Order of two Bloch levels at M in a hexagonal lattice with plane group p6

A particle in the infinite continuum has H = −∇² + V, with

V = 0.1 C₁ + 0.05 C₂
C₁ = cos x + cos y + cos(x − y)
C₂ = cos(3x − y) + cos(2x − 3y) + cos(x + 2y)

The coordinates are the phases bᵢ·r of the cell's reciprocal basis, so ∇² = ∂x² + ∂x∂y + ∂y², with energies in units of ħ²b₁²/2m. Reciprocal vectors G = (h, j) have integer entries, and |G|² = h² + hj + j².

At Bloch vector k = (1/2, 0), sector A is even under (x, y) → (−x, −y). Sector B is odd under (−x, −y). Bound their lowest levels, E_A and E_B, and Δ = E_B − E_A.

Bounds are rounded outwards (lower ones down, upper ones up). Percentages and bounds on Δ come from the printed numbers.

Term by term V ≥ −(0.1×3 + 0.05×3) = −0.45, and subdividing the cell proves V ≥ v = −0.226.

Sector A has symmetrized waves of kinetic energy 0.25, 0.75, 1.75, …, of which 18 are needed.

function | kinetic energy t | mean square
f₁ = cos(x/2) | 0.25 | 1/2
f₂ = cos(x/2 − y) | 0.75 | 1/2
f₃ = cos(3x/2 − y) | 1.75 | 1/2
f₄ = cos(x/2 + y) | 1.75 | 1/2
f₅ = cos(3x/2) | 2.25 | 1/2
f₆ = cos(3x/2 − 2y) | 3.25 | 1/2
f₇ = cos(x/2 − 2y) | 3.25 | 1/2
f₈ = cos(5x/2 − y) | 4.75 | 1/2
f₉ = cos(3x/2 + y) | 4.75 | 1/2
f₁₀ = cos(x/2 + 2y) | 5.25 | 1/2
f₁₁ = cos(5x/2) | 6.25 | 1/2
f₁₂ = cos(3x/2 − 3y) | 6.75 | 1/2
f₁₃ = cos(5x/2 − 3y) | 7.75 | 1/2
f₁₄ = cos(7x/2 − 2y) | 9.25 | 1/2
f₁₅ = cos(3x/2 + 2y) | 9.25 | 1/2
f₁₆ = cos(7x/2 − y) | 9.75 | 1/2
f₁₇ = cos(x/2 + 3y) | 10.75 | 1/2
f₁₈ = cos(5x/2 − 4y) | 12.25 | 1/2

C₁f₁ = (1/2) f₁ + f₂ + (1/2) f₃ + (1/2) f₄ + (1/2) f₅
C₂f₁ = (1/2) f₈ + (1/2) f₁₀ + (1/2) f₁₂ + (1/2) f₁₃ + (1/2) f₁₅ + (1/2) f₁₆
Vf₁ = 0.05 f₁ + 0.1 f₂ + 0.05 f₃ + 0.05 f₄ + 0.05 f₅ + 0.025 f₈ + 0.025 f₁₀ + 0.025 f₁₂ + 0.025 f₁₃ + 0.025 f₁₅ + 0.025 f₁₆
C₁f₂ = f₁ + (1/2) f₃ + (1/2) f₄ + (1/2) f₆ + (1/2) f₇
C₂f₂ = (1/2) f₆ + (1/2) f₉ + (1/2) f₁₁ + (1/2) f₁₄ + (1/2) f₁₇ + (1/2) f₁₈
Vf₂ = 0.1 f₁ + 0.05 f₃ + 0.05 f₄ + 0.075 f₆ + 0.05 f₇ + 0.025 f₉ + 0.025 f₁₁ + 0.025 f₁₄ + 0.025 f₁₇ + 0.025 f₁₈

So f₁ has energy θ = 0.25 + 0.05 = 0.3, and squared couplings (after normalization) w₂ = 0.1² = 0.01, w₃ = 0.05² = 0.0025, w₄ = 0.05² = 0.0025, w₅ = 0.05² = 0.0025, w₈ = 0.025² = 0.000625, w₁₀ = 0.025² = 0.000625, w₁₂ = 0.025² = 0.000625, w₁₃ = 0.025² = 0.000625, w₁₅ = 0.025² = 0.000625 and w₁₆ = 0.025² = 0.000625. Orthogonal to f₁ and f₂, H ≥ t + v ≥ 1.75 − 0.226 = 1.524. So E = 0.2742 is a lower bound if the Schur complement of H − E on f₁ and f₂ is nonnegative. Each other function lowers that by at most the product of its couplings over t + v − E, which leaves 1/2 × [[a, b], [b, c]], with
a = 0.0258 − 0.005/1.2498 − 0.0025/1.7498 − 0.000625/4.2498 − 0.000625/4.7498 − 0.000625/6.2498 − 0.000625/7.2498 − 0.000625/8.7498 − 0.000625/9.2498 ≥ 0.01976
c = 0.4758 − 0.005/1.2498 − 0.008125/2.7498 − 0.000625/4.2498 − 0.000625/5.7498 − 0.000625/8.7498 − 0.000625/10.2498 − 0.000625/11.7498 ≥ 0.4684
|b| = |0.1 − 0.005/1.2498| ≤ 0.096
As a > 0 and ac ≥ b², E_A ≥ 0.2742. From above, f₁ + u f₂ has energy (0.3 + 0.2 u + 0.75 u²)/(1 + u²), and u = −0.21 gives E_A ≤ 0.2788.

Sector B starts at t = 0.25, 0.75, 1.75, …, of which 18 are needed.

function | t | mean square
g₁ = sin(x/2) | 0.25 | 1/2
g₂ = sin(x/2 − y) | 0.75 | 1/2
g₃ = sin(3x/2 − y) | 1.75 | 1/2
g₄ = sin(x/2 + y) | 1.75 | 1/2
g₅ = sin(3x/2) | 2.25 | 1/2
g₆ = sin(3x/2 − 2y) | 3.25 | 1/2
g₇ = sin(x/2 − 2y) | 3.25 | 1/2
g₈ = sin(5x/2 − y) | 4.75 | 1/2
g₉ = sin(5x/2 − 2y) | 5.25 | 1/2
g₁₀ = sin(x/2 + 2y) | 5.25 | 1/2
g₁₁ = sin(3x/2 − 3y) | 6.75 | 1/2
g₁₂ = sin(5x/2 − 3y) | 7.75 | 1/2
g₁₃ = sin(x/2 − 3y) | 7.75 | 1/2
g₁₄ = sin(3x/2 + 2y) | 9.25 | 1/2
g₁₅ = sin(7x/2 − y) | 9.75 | 1/2
g₁₆ = sin(5x/2 + y) | 9.75 | 1/2
g₁₇ = sin(7x/2 − 4y) | 14.25 | 1/2
g₁₈ = sin(9x/2 − 2y) | 15.25 | 1/2

C₁g₁ = −(1/2) g₁ + (1/2) g₃ + (1/2) g₄ + (1/2) g₅
C₂g₁ = −(1/2) g₈ − (1/2) g₁₀ − (1/2) g₁₁ + (1/2) g₁₂ + (1/2) g₁₄ + (1/2) g₁₅
Vg₁ = −0.05 g₁ + 0.05 g₃ + 0.05 g₄ + 0.05 g₅ − 0.025 g₈ − 0.025 g₁₀ − 0.025 g₁₁ + 0.025 g₁₂ + 0.025 g₁₄ + 0.025 g₁₅
C₁g₃ = (1/2) g₁ + (1/2) g₂ + (1/2) g₅ + (1/2) g₆ + (1/2) g₈ + (1/2) g₉
C₂g₃ = −(1/2) g₅ − (1/2) g₇ + (1/2) g₁₃ + (1/2) g₁₆ + (1/2) g₁₇ + (1/2) g₁₈
Vg₃ = 0.05 g₁ + 0.05 g₂ + 0.025 g₅ + 0.05 g₆ − 0.025 g₇ + 0.05 g₈ + 0.05 g₉ + 0.025 g₁₃ + 0.025 g₁₆ + 0.025 g₁₇ + 0.025 g₁₈

Here θ = 0.25 − 0.05 = 0.2, and w₃ = 0.05² = 0.0025, w₄ = 0.05² = 0.0025, w₅ = 0.05² = 0.0025, w₈ = 0.025² = 0.000625, w₁₀ = 0.025² = 0.000625, w₁₁ = 0.025² = 0.000625, w₁₂ = 0.025² = 0.000625, w₁₄ = 0.025² = 0.000625 and w₁₅ = 0.025² = 0.000625. Keeping g₁ and g₃, with E = 0.1945 below 0.75 − 0.226:
a = 0.0055 − 0.0025/1.3295 − 0.0025/1.8295 − 0.000625/4.3295 − 0.000625/4.8295 − 0.000625/6.3295 − 0.000625/7.3295 − 0.000625/8.8295 − 0.000625/9.3295 ≥ 0.00165
c = 1.5555 − 0.0025/0.3295 − 0.000625/1.8295 − 0.003125/2.8295 − 0.0025/4.3295 − 0.0025/4.8295 − 0.000625/7.3295 − 0.000625/9.3295 − 0.000625/13.8295 − 0.000625/14.8295 ≥ 1.54513
|b| = |0.05 − 0.00125/1.8295 + 0.00125/4.3295| ≤ 0.04961
As a > 0 and ac ≥ b², E_B ≥ 0.1945. From above, g₁ + u g₃ has energy (0.2 + 0.1 u + 1.75 u²)/(1 + u²), and u = −0.032 gives E_B ≤ 0.1984.

So far −0.0843 ≤ Δ ≤ −0.0758, which already puts B lower. Now let P project on a sector's n functions of least kinetic energy, listed above or not. Ritz's upper bound ignores the rest. Schur's lower bound keeps the couplings to them, but lowers V to −0.226 among them. Aronszajn's lowers W = V + 0.226 ≥ 0 to WP(PWP)⁻¹PW, and also bounds the second level, which Temple's inequality needs.

sector | n | Ritz (upper) | Schur | Aronszajn | Temple | (upper − best lower)/splitting | time
A | 1 | 0.300 | 0.256 | 0.261 | 0.226 | 49% | 2 ms
A | 4 | 0.2768 | 0.2748 | 0.2748 | 0.2641 | 2.5% | 2 ms
A | 9 | 0.27544 | 0.27499 | 0.27499 | 0.26907 | 0.56% | 2 ms
A | 21 | 0.2750141 | 0.2750112 | 0.2750113 | 0.2749458 | 0.0035% | 3 ms
A | 48 | 0.27501135 | 0.27501134 | 0.27501134 | 0.27501129 | 1.3×10⁻⁵% | 5 ms
B | 1 | 0.2000 | 0.1942 | 0.1944 | 0.1652 | 7.0% | 2 ms
B | 4 | 0.1968 | 0.1948 | 0.1949 | 0.1854 | 2.4% | 2 ms
B | 9 | 0.19549 | 0.19501 | 0.19501 | 0.18963 | 0.60% | 2 ms
B | 21 | 0.19503123 | 0.19503080 | 0.19503080 | 0.19502054 | 0.00054% | 3 ms

Hence −0.07998055 ≤ Δ ≤ −0.07998011, and B is lower. Among all the levels at this k (uncertified), E_A is band 2 and E_B is band 1.

First-order perturbation theory gives Δ = −0.1. Second order gives 0.3 − 0.01/0.5 − 0.005/1.5 − 0.0025/2 − 0.000625/4.5 − 0.000625/5 − 0.000625/6.5 − 0.000625/7.5 − 0.000625/9 − 0.000625/9.5 ≈ 0.274838 for A, which is provably too low, by about 0.22% of |Δ|. For B it gives 0.2 − 0.005/1.5 − 0.0025/2 − 0.000625/4.5 − 0.000625/5 − 0.000625/6.5 − 0.000625/7.5 − 0.000625/9 − 0.000625/9.5 ≈ 0.194838, which is provably too low, by about 0.24% of |Δ|.

Against E_B ≈ 0.1950308 (from a more precise calculation), at n = 9 the Ritz value, 0.1954824, is 0.0004516 too high and the Schur bound, 0.1950158, is 0.0000150 too low. The omitted part of the state has mean kinetic energy 6.9 and mean potential −0.01 (uncertified), where the bound assumes −0.226. Giving every omitted function the least of their kinetic energies, 5.25, makes the Schur bound 0.1948184, which multiplies its error by 14. Using the floor −0.45 instead makes the Schur bound 0.1949990, which multiplies its error by 2.1.